Rotating before bounding: a multi-spin Ising model in a transverse field on a tetrahedron

Each site has a spin ½ with Pauli matrices X, Y, Z, and a string is a product of these. Enclose the lowest eigenvalue E₀ of
  H = −Z₁Z₂Z₃ − 4Z₁Z₂Z₄ − Z₁Z₃Z₄ − Z₂Z₃Z₄ − 2X₁ − 2X₂ − 2X₃ − 2X₄

Bounds, including intermediate ones, are rounded outwards (lower ones down, upper ones up). Percentages come from the rounded numbers as printed.

A sum Σ aP of mutually anticommuting strings squares to Σ a², so it is at least −√(Σ a²). Splitting the terms into such groups,
  −2X₁ − Z₁Z₂Z₃ ≥ −√(4 + 1) = −√5
  −2X₂ − 4Z₁Z₂Z₄ ≥ −√(4 + 16) = −2√5
  −2X₃ − Z₁Z₃Z₄ ≥ −√(4 + 1) = −√5
  −2X₄ − Z₂Z₃Z₄ ≥ −√(4 + 1) = −√5
and E₀ ≥ −5√5 ≥ −11.1804.

A unitary U = exp(iθG/2) keeps the spectrum but changes this bound, so G and θ can be chosen to improve it. A string P that anticommutes with G becomes U†PU = cP + i·sPG, where c = cos θ and s = sin θ. G = Y₁Z₂Z₄ with c = 0.96, s = −0.28 sends
  −Z₁Z₂Z₃ → −0.96Z₁Z₂Z₃ + 0.28X₁Z₃Z₄, −4Z₁Z₂Z₄ → −3.84Z₁Z₂Z₄ + 1.12X₁, −Z₁Z₃Z₄ → −0.96Z₁Z₃Z₄ + 0.28X₁Z₂Z₃, −2X₁ → −1.92X₁ − 0.56Z₁Z₂Z₄, −2X₂ → −1.92X₂ + 0.56Y₁Y₂Z₄, −2X₄ → −1.92X₄ + 0.56Y₁Z₂Y₄
and gives H′ = −0.96Z₁Z₂Z₃ + 0.28X₁Z₃Z₄ − 4.4Z₁Z₂Z₄ − 0.8X₁ − 0.96Z₁Z₃Z₄ + 0.28X₁Z₂Z₃ − Z₂Z₃Z₄ − 1.92X₂ + 0.56Y₁Y₂Z₄ − 2X₃ − 1.92X₄ + 0.56Y₁Z₂Y₄.

Grouping again,
  −0.8X₁ − 0.96Z₁Z₂Z₃ + 0.56Y₁Z₂Y₄ ≥ −1.37
  −1.92X₂ + 0.28X₁Z₂Z₃ − 4.4Z₁Z₂Z₄ ≥ −4.809
  −2X₃ + 0.28X₁Z₃Z₄ − 0.96Z₁Z₃Z₄ ≥ −2.237
  −1.92X₄ + 0.56Y₁Y₂Z₄ − Z₂Z₃Z₄ ≥ −2.237
so E₀ ≥ −10.653.

For an upper bound, use the original H and start from the state with X₁ = X₂ = X₃ = X₄ = 1. Apply U in turn for
  G = Z₁Z₂Y₄, c₁ = 4/5, s₁ = 3/5
  G = Z₁Y₃Z₄, c₂ = 40/41, s₂ = 9/41
  G = Z₁Z₂Y₃, c₃ = 40/41, s₃ = 9/41
Only products of the fixed strings have nonzero means in the starting state, so ⟨Z₁Z₂Z₃⟩ = c₂s₃ = 360/1681, ⟨Z₁Z₂Z₄⟩ = s₁ = 3/5, ⟨Z₁Z₃Z₄⟩ = s₂c₃ = 360/1681, ⟨Z₂Z₃Z₄⟩ = 0, ⟨X₁⟩ = c₁c₂c₃ = 1280/1681, ⟨X₂⟩ = c₁c₃ = 32/41, ⟨X₃⟩ = c₂c₃ = 1600/1681, ⟨X₄⟩ = c₁c₂ = 32/41. This gives ⟨H⟩ = −360/1681 − 4·(3/5) − 360/1681 − 2·(1280/1681) − 2·(32/41) − 2·(1600/1681) − 2·(32/41) ≤ −9.3767.

Hence −10.653 ≤ E₀ ≤ −9.3767, a gap of 14% of the trial energy's depth below the spectrum's mean (at 0). Numerically (uncertified) E₀ ≈ −9.5975, so the lower bound has 83% of the slack.